Frustrating spins 1 on a 7-site fragment of the face-centred cubic lattice

All 7 sites have spin s = 1. H = Σ J Sᵢ·Sⱼ over 12 bonds:
J = 1 on 1–4, 2–4, 2–5, 2–7, 3–4, 3–6, 3–7
J = x on 1–2, 1–3, 4–7, 5–7, 6–7
As x rises from 0, bound the first point x* at which the ground state's total spin changes.

Bounds are rounded outwards (lower ones down, upper ones up), and the intercepts and slopes of the states' lines are rounded up.

Write H = A + xB. For x ≤ 0, Lieb–Mattis applies to the sublattices {1,2,3} and {4,5,6,7}, of spins 3×1 = 3 and 4×1 = 4, so S = 1. Let E be the lowest energy with S = 1, and F that of the other 7 sectors. Certified diagonalization (<0.1 s) gives, at x = 0:
S | multiplets | energy ≥ | slope ⟨B⟩ ≤
0 | 36 | −8.645 | 3.549
1 | 91 | −9.285 | 4.628
2 | 105 | −8.701 | 3.844
3 | 84 | −7.472 | 3.247
4 | 49 | −5.216 | 3.714
The 3 sectors left out have energy ≥ −2.088.

Split B into solvable pieces, with S(…) summing spins:
  S₇·S(4,5,6) ≥ −1×(3 + 1) = −4
  S₁·S(2,3) ≥ −1×(2 + 1) = −3
So B ≥ −4 − 3 = −7. By Weyl, F ≥ −8.701 − 7x while E's state at x = 0 gives E ≤ −9.284 + 4.628x, so x* ≥ 0.583/11.628 ≥ 0.0501.

E and F are concave, so they lie above their chords and below their states' lines ⟨A⟩ + x⟨B⟩. The spin holds while one of E's lines is under F's chords, and has changed once one of F's lines is under E's chords.
x = 2: E ≥ −16.077 with line −2.303 − 6.886x, and F ≥ −14.847 (S = 2) with line −1.156 − 6.845x.
  −9.284 + 4.628x minus F's chord is −0.583 at 0 and 14.819 at 2, so x* ≥ 2×0.583/15.402 ≥ 0.075.
x = 1: E ≥ −9.37 with line −3.227 − 6.142x, and F ≥ −8.89 (S = 0) with line −4.212 − 4.676x.
  −9.284 + 4.628x minus F's chord is −0.583 at 0 and 4.234 at 1, so x* ≥ 1×0.583/4.817 ≥ 0.12.
x = 0.5: E ≥ −7.41 with line −7.252 − 0.315x, and F ≥ −7.262 (S = 2) with line −7.905 + 1.288x.
  −9.284 + 4.628x minus F's chord is −0.583 at 0 and 0.292 at 0.5, so x* ≥ 0.5×0.583/0.875 ≥ 0.33.
x = 0.2: E ≥ −8.379 with line −9.257 + 4.4x, and F ≥ −7.991 (S = 2) with line −8.632 + 3.213x.
  −9.257 + 4.4x minus F's chord is −0.386 at 0.2 and 0.205 at 0.5, so x* ≥ 0.2 + 0.3×0.386/0.591 ≥ 0.39.
x = 0.4: E ≥ −7.5723 with line −8.8599 + 3.2193x, and F ≥ −7.4404 (S = 2) with line −8.3189 + 2.1965x.
  [0.2, 0.4] is safe: at worst, at 0.4, −7.572 < −7.441.
  [0.4, 0.5] is safe: at worst, where two of E's lines meet at 1.6079/3.5343, −7.395 < −7.343.
  −7.252 − 0.315x minus F's chord is −0.1475 at 0.5 and 1.323 at 1, so x* ≥ 0.5 + 0.5×0.1475/1.4705 ≥ 0.55.
x = 0.8: E ≥ −8.255 with line −4.4623 − 4.7407x, and F ≥ −7.9949 (S = 0) with line −4.6754 − 4.1492x.
  −7.252 − 0.315x minus F's chord is −0.1475 at 0.5 and 0.4909 at 0.8, so x* ≥ 0.5 + 0.3×0.1475/0.6384 ≥ 0.56.
x = 0.6: E ≥ −7.5538 with line −6.2061 − 2.246x, and F ≥ −7.3442 (S = 0) with line −6.1961 − 1.9133x.
  [0.5, 0.6] is safe: at worst, where two of E's lines meet at 1.0459/1.931, −7.422 < −7.297.
  [0.6, 0.8] is safe: at worst, where two of E's lines meet at 1.7438/2.4947, −7.776 < −7.667.
  [0.8, 1] is safe: at worst, at 0.8, −8.254 < −7.995.
  [1, 2] is safe: at worst, at 1, −9.369 < −8.890.

So S = 1 for every x up to 2, and x* is larger, if it exists. Classical spins start to cant near 0.306. Further diagonalization finds a ground state with S = 1 at x = 3, 5 and 10.